Casimir bounds for Mn₆Cu₂ as a triple cubane

Sites 1, 2, 4, 5, 7, 8 are Mn²⁺ (s = 5/2); sites 3, 6 are Cu²⁺ (s = 1/2). H = Σ J Sᵢ·Sⱼ over 16 bonds (model values, cm⁻¹):
J = 60 on 3–6
J = 30 on 1–3, 2–3, 3–4, 3–5, 4–6, 5–6, 6–7, 6–8
J = 6 on 1–2, 1–4, 2–4, 4–5, 5–7, 5–8, 7–8
Bound E₀, the lowest of its 186,624 energies, by splitting H into solvable pieces.

Bounds are rounded outwards (lower ones down, upper ones up). Gaps, the slack and its shares come from the printed numbers.

If H is a sum of pieces, E₀ is at least the sum of their lowest eigenvalues. S(A) sums the spins on the sites A, so S(A)² = Σ s(s+1) + 2Σ Sᵢ·Sⱼ. Two such spins of sizes a and b, coupled to c (written a ⊗ b → c), have S(A)·S(B) = [c(c+1) − a(a+1) − b(b+1)]/2. Images are under the 8 symmetries generated by (7 8), (1 2) and (1 7)(2 8)(3 6)(4 5).

Minimizing each bond, E₀ ≥ −7×6×(5/2)×(5/2 + 1) − 8×30×(1/2)×(5/2 + 1) − 60×(1/2)×(1/2 + 1) = −832.5. That would need S₄·S(1,2,3,5,6) = −3×8.75 − 2×1.75 = −29.75, below its minimum −23.75.

A star is a site with some of its neighbours. A linear program shares the couplings among stars:
  30 S₃·S(1,2,4,5,6) ≥ −30×(1/2)×(21/2 + 1) = −172.5; likewise S₆·S(3,4,5,7,8)
  3 S₄·S(1,2,5) ≥ −3×(5/2)×(15/2 + 1) = −63.75; likewise S₅·S(4,7,8)
  3 S₁·S(2,4) ≥ −3×(5/2)×(5 + 1) = −45; likewise S₂·S(1,4), S₇·S(5,8) and S₈·S(5,7)
Pairs in several pieces get their full J: 2×3 = 6 on 1–2, 1–4, 4–5; 2×30 = 60 on 3–6 (and pairs equivalent by symmetry). So E₀ ≥ −2×172.5 − 2×63.75 − 4×45 = −652.5. No weights do better: ⟨Sᵢ·Sⱼ⟩ = −8.75 on 1–2, 4–5, 7–8; −1.25 on 1–3, 2–3, 3–4, 3–5, 4–6, 5–6, 6–7, 6–8; −6.25 on 1–4, 2–4, 5–7, 5–8; −0.75 on 3–6 obeys all such inequalities at this energy. But it makes S(1,2,3,4)² = 27 + 2×(−8.75 − 3×1.25 − 2×6.25) = −23, below its minimum 0.

Adding triangles and tetrahedra:
  18 S₃·S(1,2,4,5,6) ≥ −18×(1/2)×(21/2 + 1) = −103.5; likewise S₆·S(3,4,5,7,8)
  6 S₃·S(1,2,5,6) ≥ −6×(1/2)×(8 + 1) = −27; likewise S₆·S(3,4,7,8)
  3 S(1,2,3,4)² ≥ 0; likewise S(5,6,7,8)²
  3 S(3,4,5,6)² ≥ 0
  6 S₃·S₆ ≥ −6×(1/2)×(1/2 + 1) = −4.5
Pairs in several pieces get their full J: 18 + 2×6 = 30 on 1–3, 3–4, 3–5; 2×18 + 4×6 = 60 on 3–6 (and pairs equivalent by symmetry). Subtract the squares' s(s+1) terms, 12×0.75 + 24×8.75 = 219. So E₀ ≥ −2×103.5 − 2×27 − 4.5 − 219 = −484.5. Bicliques such as S(3,4)·S(1,2,5,6) gain nothing.

S(A)², S(B)² and S(A)·S(B) commute, so mixed pieces are solvable too, bonded or not:
  27 S₃·S(1,2,4,5,6) + (27/22) S(1,2,4,5,6)² is least at 1/2 ⊗ 11/2 → 5: 27×(−13/4) + (27/22)×(143/4) = −351/8 [2 images]
  (6/11) S₄·S(1,2,5,6) + (15/176) S(1,2,5,6)² is least at 5/2 ⊗ 8 → 11/2: (6/11)×(−45/2) + (15/176)×72 = −135/22 [2 images]
  −(21/8) S(1,2)·S(5,6) + (63/80) S(1,2)² + (3/16) S(5,6)² is least at 5 ⊗ 3 → 8: −(21/8)×15 + (63/80)×30 + (3/16)×12 = −27/2 [2 images]
  3 S₃·S(1,2,6) + (3/22) S(1,2,6)² is least at 1/2 ⊗ 11/2 → 5: 3×(−13/4) + (3/22)×(143/4) = −39/8 [2 images]
  −(3/11) S₃·S(7,8) + (3/220) S(7,8)² is least at 1/2 ⊗ 5 → 11/2: −(3/11)×(5/2) + (3/220)×30 = −3/11 [2 images]
  3 S₄·S(1,2) + (3/4) S(1,2)² is least at 5/2 ⊗ 5 → 5/2: 3×(−15) + (3/4)×30 = −45/2 [2 images]
Pairs in several pieces get their full J: 27/11 + 63/40 + 3/2 + 3/11 + 15/88 + 3/110 = 6 on 1–2; 27 + 3 = 30 on 1–3; 3 + 27/11 + 6/11 = 6 on 1–4; 27/11 + 15/88 − 21/8 = 0 on 1–5; 27/11 + 3/11 + 15/88 − 3/11 − 21/8 = 0 on 1–6; 27 + 27/11 + 3/8 + 15/88 = 30 on 3–4; 27 + 27/11 + 6/11 = 30 on 3–5; 2×27 + 2×3 = 60 on 3–6; 2×27/11 + 2×6/11 = 6 on 4–5 (and pairs equivalent by symmetry). Subtract the squares' s(s+1) terms, (36/11)×(3/4) + (192/11)×(35/4) = 1707/11. So E₀ ≥ −2×351/8 − 2×135/22 − 2×27/2 − 2×39/8 − 2×3/11 − 2×45/2 − 1707/11 = −675/2.

Any state's mean energy bounds E₀ from above. A collinear state with 3, 4, 7, 8 down frustrates 1–2, 3–4, 5–6, 7–8 and gives −11×37.5 − 15 + 4×37.5 = −277.5. In a coupled state Sᵢ acts as gᵢS(A) (projection theorem), with g = 1 at first. Joining A to B adds the energy K times the product S(A)·S(B), where K = Σ J gᵢgⱼ over the bonds between them:
  Align S(1,2,5,6) to 8: g = 1/16 for s = 1/2 and 5/16 for s = 5/2, inner bonds 6×6.25 + 30×1.25 = 75.
  Align S(3,4,7,8) to 8: g = 1/16 for s = 1/2 and 5/16 for s = 5/2, inner bonds 30×1.25 + 6×6.25 = 75.
  S(1,2,5,6) with S(3,4,7,8), 8 ⊗ 8 → 0: product (0 − 72 − 72)/2 = −72, K = 6×30×(1/16)×(5/16) + 5×6×(5/16)×(5/16) + 60×(1/16)×(1/16) = 855/128, energy −480.9375.
So E₀ ≤ 2×75 − 480.9375 = −330.9375, with S = 0.

method | certified E₀ | relative gap to −332.37
16 bonds | ≥ −832.50 | 150%
+ 120 stars | ≥ −652.50 | 96.3%
+ 15 triangles and tetrahedra | ≥ −484.50 | 46%
+ 27 bicliques | ≥ −484.50 | 46%
12 pieces as above | ≥ −337.50 | 1.5%
SDP, ⟨O†O⟩ ≥ 0 for O linear in the spins (10 moments, <0.1 s) | ≥ −509.91 | 53%
SDP, O quadratic (92 moments, 0.1 s) | ≥ −333.50 | 0.34%
collinear | ≤ −277.50 | 17%
coupled | ≤ −330.93 | 0.43%
matrix-product state (12 multiplets kept, S = 0, 0.9 s) | ≤ −332.37 | 0

Uncertified ⟨Sᵢ·Sⱼ⟩, averaged over images, in the matrix-product state (coupled state in brackets): 6.25 (6.25) on 1–2, −1.41 (−1.41) on 1–3, −7.23 (−7.03) on 1–4, 1.24 (1.25) on 3–4, −1.39 (−1.41) on 3–5, −0.29 (−0.28) on 3–6, −6.51 (−7.03) on 4–5. The last split's slack, −332.37 + 337.5 = 5.13, divides among its pieces by how far their means in that state (from unrounded correlations) exceed their minima:
piece | mean | minimum | share with images
3 S₄·S(1,2) + 0.75 S(1,2)² | −20.89 | −22.5 | 63%
3 S₃·S(1,2,6) + (3/22) S(1,2,6)² | −4.42 | −4.875 | 18%
−2.625 S(1,2)·S(5,6) + 0.7875 S(1,2)² + 0.1875 S(5,6)² | −13.15 | −13.5 | 14%
27 S₃·S(1,2,4,5,6) + (27/22) S(1,2,4,5,6)² | −43.777 | −43.875 | 4%
(6/11) S₄·S(1,2,5,6) + (15/176) S(1,2,5,6)² | −6.086 | −135/22 | 2%
−(3/11) S₃·S(7,8) + (3/220) S(7,8)² | −0.272 | −3/11 | <0.5%
Rounding makes the shares total 101%.